Cutting a truncated tetrahedron into fragments: lower bounds in the Hubbard model

The 12 sites have one orbital each, and the 18 bonds are 1–2–…–12, 1–3, 1–10, 2–7, 4–12, 5–12, 6–8 and 9–11. The Hamiltonian is H = −t Σ hᵢⱼ + U Σ nᵢ↑nᵢ↓, where hᵢⱼ = Σσ (c†ᵢσ cⱼσ + h.c.) hops along a bond. Here t = 1 and U = 8, so energies are in units of t.

We bound E₀, the lowest energy of this finite lattice model with 11 electrons, using interacting pieces of at most six sites.

Bounds are rounded outwards (lower ones down, upper ones up, after a tiny safety margin that can shift even round values), unless marked “about”. Gaps and percentages come from the printed numbers.

From above, the best determinant found gives −5.084 and a Lanczos vector of spin 1/2 over 731,808 determinants gives E₀ ≤ −7.184, with a hopping energy of −11.2. For a lower bound, put xᵢ = nᵢ − 1 and qᵢ = xᵢ²/2. Since Σxᵢ = −1, the on-site terms equal 8Σqᵢ − 4, and any multiple μ(Σxᵢ + 1) can be subtracted. If H is cut into pieces, E₀ is at least the sum of their lowest eigenvalues, each taken over all electron numbers N and spins S (Anderson's bound).

Start with the bonds. Each term is shared equally among those of the 18 pieces that contain it. Here μ = −4.2, which leaves a constant of 0.2. Like pieces share a row.

piece | how many | N, S | energy ≥
−h₁₂ + (8/3)(q₁ + q₂) + 1.4(x₁ + x₂) | 18 | 2, 0 | −1.071

So E₀ ≥ 0.2 − 18×1.071 = −19.078.

The next table tunes the shares, then adds a free-electron piece that spans the whole graph (its minimum is −Σ|one-electron levels|), and then lets overlapping pieces trade terms Sᵢ·Sⱼ, xᵢxⱼ and longer hops that cancel in the sum. Each entry has its own tuned μ.

pieces | how many | sites in each | equal | tuned | free piece | trades | gap/hopping energy | seconds
bonds | 18 | 2 | −19.06 | −19.06 | −15.24 | −15.24 | 72% | 0.1
stars (a site and its neighbours) | 12 | 4 | −10.58 | −9.08 | −9.08 | −9.08 | 17% | 0.2
connected triples | 28 | 3 | −14.01 | −11.43 | −11.43 | −11.02 | 34% | 0.2
connected sets of four | 48 | 4 | −13.13 | −9.08 | −9.08 | −9.08 | 17% | 1.0
bonds with all their neighbours | 18 | 5–6 | −9.81 | −8.45 | −8.45 | −8.32 | 10% | 5.6

For the bonds with all their neighbours, the three steps remove 52%, 0% and 5% of the equal shares' gap. Without the free piece, the tuned bonds do worse than simply dropping U, which gives about −18.00.

Here is a whole certificate on the bonds with all their neighbours, with the shares from the column “tuned” rounded. Here μ = −1.78, which leaves a constant of −2.22. Copies are images under the symmetries of H. A piece's slack is its mean in the symmetry-averaged trial state less its bound.

piece | copies | N, S | energy ≥ | slack
−0.18(h₁₂ + h₅,₁₂) − 0.41(h₁₃ + h₂₃ + h₄₅ + h₄,₁₂) − h₃₄ + 1.07(q₁ + q₂ + q₅ + q₁₂) + 5.84(q₃ + q₄) + 0.2(x₁ + x₂ + x₅ + x₁₂) + 1.38(x₃ + x₄) | 6 | 5, 1/2 | −1.042 | 0.211
0.01(q₂ + q₃) | 12 | 2, 0 or 2, 1 | −0.001 | 0.003

So E₀ ≥ −2.22 − 6×1.042 − 12×0.001 = −8.484. The slacks of all copies add up to 1.302, which is this certificate's gap up to rounding, and 97% of that lies in the piece on {1, 2, 3, 4, 5, 12} and its images. The best entry in the table of all the cuts gives −8.32 ≤ E₀ ≤ −7.184.